Casimir bounds for a Heisenberg magnet in a field on a graph of six sites and nine bonds

Site i has spin sᵢ and spin vector Sᵢ (ħ = 1). Enclose the lowest eigenvalue E₀ of
  H = 2S₁·S₂ + S₁·S₃ + S₂·S₃ + 2S₂·S₄ + S₃·S₄ + 2S₃·S₅ + 2S₃·S₆ + S₄·S₅ + S₄·S₆ − 5Σᵢ Sᵢᶻ, with all spins 1

Giving each term its own lowest eigenvalue, E₀ ≥ −56. Larger blocks can do better, and the addition of angular momenta solves some of them.

If the spins of two groups of sites add up to p ≥ q, the scalar product of their spin vectors is at least −q(p + 1). Two groups of sites whose spins add up to p and q have, at total spin S, a scalar product of at least [S(S+1) − p(p+1) − q(q+1)]/2. When a block's field μ equals one of its allowed values of S, S(S+1)/2 − μS is least there. Allowing single bonds to take shares of the field, write H as the sum of the left sides in
  −S₅ᶻ ≥ −1
  −S₆ᶻ ≥ −1
  2[S₁·S₂ − 2(S₁ + S₂)ᶻ] ≥ 2[(6 − 2·2)/2 − 4] = −6
  S₁·S₃ − (S₁ + S₃)ᶻ ≥ (2 − 2·2)/2 − 1 = −2
  S₂·S₃ ≥ −1·2 = −2
  S₂·S₄ ≥ −2
  S₂·S₄ − (S₂ + S₄)ᶻ ≥ −2
  S₃·S₄ ≥ −2
  2[S₃·S₅ − (S₃ + S₅)ᶻ] ≥ 2[(2 − 2·2)/2 − 1] = −4
  2[S₃·S₆ − (S₃ + S₆)ᶻ] ≥ −4
  S₄·S₅ − 2(S₄ + S₅)ᶻ ≥ (6 − 2·2)/2 − 4 = −3
  S₄·S₆ − 2(S₄ + S₆)ᶻ ≥ −3
The shared terms add up: −1 − 2 − 1·2 = −5 for S₅ᶻ, S₆ᶻ; −2·2 − 1 = −5 for S₁ᶻ, S₂ᶻ; −1 − 2 − 2 = −5 for S₃ᶻ; 1 + 1 = 2 for S₂·S₄; −1 − 1·2 − 1·2 = −5 for S₄ᶻ. So E₀ ≥ −32.

Allowing stars (a site with some of its neighbours), write H as the sum of the left sides in
  S₁·S₂ − (S₁ + S₂)ᶻ ≥ −2
  (1/2)[S₁·S₂ − 2(S₁ + S₂)ᶻ] ≥ (1/2)[(6 − 2·2)/2 − 4] = −3/2
  (1/2)[S₂·S₃ − (S₂ + S₃)ᶻ] ≥ (1/2)[(2 − 2·2)/2 − 1] = −1
  (3/2)[S₂·S₄ − (S₂ + S₄)ᶻ] ≥ (3/2)[(2 − 2·2)/2 − 1] = −3
  (1/2)[S₃·S₄ − (S₃ + S₄)ᶻ] ≥ −1
  (1/2)[S₂·(S₁ + S₄) − 2(S₁ + S₂ + S₄)ᶻ] ≥ (1/2)[(6 − 2 − 6)/2 − 4] = −5/2
  (1/2)[S₃·(S₁ + S₅) − 2(S₁ + S₃ + S₅)ᶻ] ≥ −5/2
  (1/2)[S₃·(S₁ + S₆) − 2(S₁ + S₃ + S₆)ᶻ] ≥ −5/2
  S₃·(S₅ + S₆) − 2(S₃ + S₅ + S₆)ᶻ ≥ (6 − 2 − 6)/2 − 4 = −5
  (1/2)S₃·(S₂ + S₄ + S₅ + S₆) ≥ −(1/2)·1·5 = −5/2
  S₄·(S₅ + S₆) − 2(S₄ + S₅ + S₆)ᶻ ≥ −5
Here 1 + 1/2 + 1/2 = 2 for S₁·S₂; −1 − (1/2)·2 − (1/2)·2 − (1/2)·2 − (1/2)·2 = −5 for S₁ᶻ; −1 − (1/2)·2 − 1/2 − 3/2 − (1/2)·2 = −5 for S₂ᶻ; 1/2 + 1/2 = 1 for S₂·S₃, S₃·S₄, S₁·S₃; −1/2 − 1/2 − (1/2)·2 − (1/2)·2 − 1·2 = −5 for S₃ᶻ; 3/2 + 1/2 = 2 for S₂·S₄; −3/2 − 1/2 − (1/2)·2 − 1·2 = −5 for S₄ᶻ; 1/2 + 1 + 1/2 = 2 for S₃·S₅, S₃·S₆; −(1/2)·2 − 1·2 − 1·2 = −5 for S₅ᶻ, S₆ᶻ. So E₀ ≥ −57/2 = −28.5.

Over all pairs of a group with total spin S, Σ Sᵢ·Sⱼ = [S(S+1) − Σ sᵢ(sᵢ+1)]/2. Allowing fully connected groups, write H as the sum of the left sides in
  (7/4)(−S₁ᶻ) ≥ −7/4
  (3/4)[S₁·S₂ − 2(S₁ + S₂)ᶻ] ≥ (3/4)[(6 − 2·2)/2 − 4] = −9/4
  (7/4)[S₂·S₄ − (S₂ + S₄)ᶻ] ≥ (7/4)[(2 − 2·2)/2 − 1] = −7/2
  (1/4)[S₂·(S₁ + S₄) − 3(S₁ + S₂ + S₄)ᶻ] ≥ (1/4)[(12 − 2 − 6)/2 − 9] = −7/4
  (3/2)[S₃·(S₅ + S₆) − 2(S₃ + S₅ + S₆)ᶻ] ≥ (3/2)[(6 − 2 − 6)/2 − 4] = −15/2
  (1/2)[S₄·(S₅ + S₆) − 3(S₄ + S₅ + S₆)ᶻ] ≥ (1/2)[(12 − 2 − 6)/2 − 9] = −7/2
  S₁·S₂ + S₁·S₃ + S₂·S₃ − (S₁ + S₂ + S₃)ᶻ ≥ (2 − 3·2)/2 − 1 = −3
  (1/2)[S₃·S₄ + S₃·S₅ + S₄·S₅ − (S₃ + S₄ + S₅)ᶻ] ≥ (1/2)[(2 − 3·2)/2 − 1] = −3/2
  (1/2)[S₃·S₄ + S₃·S₆ + S₄·S₆ − (S₃ + S₄ + S₆)ᶻ] ≥ −3/2
Here −7/4 − (3/4)·2 − (1/4)·3 − 1 = −5 for S₁ᶻ; 3/4 + 1/4 + 1 = 2 for S₁·S₂; −(3/4)·2 − 7/4 − (1/4)·3 − 1 = −5 for S₂ᶻ; 7/4 + 1/4 = 2 for S₂·S₄; −7/4 − (1/4)·3 − (1/2)·3 − 1/2 − 1/2 = −5 for S₄ᶻ; 3/2 + 1/2 = 2 for S₃·S₅, S₃·S₆; −(3/2)·2 − 1 − 1/2 − 1/2 = −5 for S₃ᶻ; −(3/2)·2 − (1/2)·3 − 1/2 = −5 for S₅ᶻ, S₆ᶻ; 1/2 + 1/2 = 1 for S₄·S₅, S₄·S₆, S₃·S₄. So E₀ ≥ −105/4 = −26.25. Allowing bipartite blocks (two groups with every bond between them) gains nothing.

For an upper bound, take the state with
  S₁ + S₄ (spin 2) and S₂ coupled to spin 2 up, with scalar product −1 and ⟨S₁ᶻ⟩ = ⟨S₄ᶻ⟩ = 5/6, ⟨S₂ᶻ⟩ = 1/3
  S₅ + S₆ (spin 2) and S₃ coupled to spin 1 up, with scalar product −3 and ⟨S₃ᶻ⟩ = −1/2, ⟨S₅ᶻ⟩ = ⟨S₆ᶻ⟩ = 3/4
In a group of sites at its largest spin p, Sᵢ acts as sᵢ/p times the group's spin, and an inner bond gives sᵢsⱼ. The moments follow from a rule: if spins p and q are coupled to total spin S with Sᶻ = S, the first has the mean z component [S(S+1) + p(p+1) − q(q+1)]/(2S + 2). A bond between separate factors of the state gives ⟨Sᵢᶻ⟩⟨Sⱼᶻ⟩. This gives ⟨H⟩ = 2·(−1/2) + (5/6)·(−1/2) + (1/3)·(−1/2) + 2·(−1/2) + (−1/2)·(5/6) + 2·(−3/2) + 2·(−3/2) + (5/6)·(3/4) + (5/6)·(3/4) − 5·3 = −91/4 = −22.75.

Hence −26.25 ≤ E₀ ≤ −22.75, a gap of 15% of the trial energy's depth below the spectrum's mean (at 0). Numerically (uncertified) E₀ ≈ −23.3822, so the lower bound has 82% of the slack.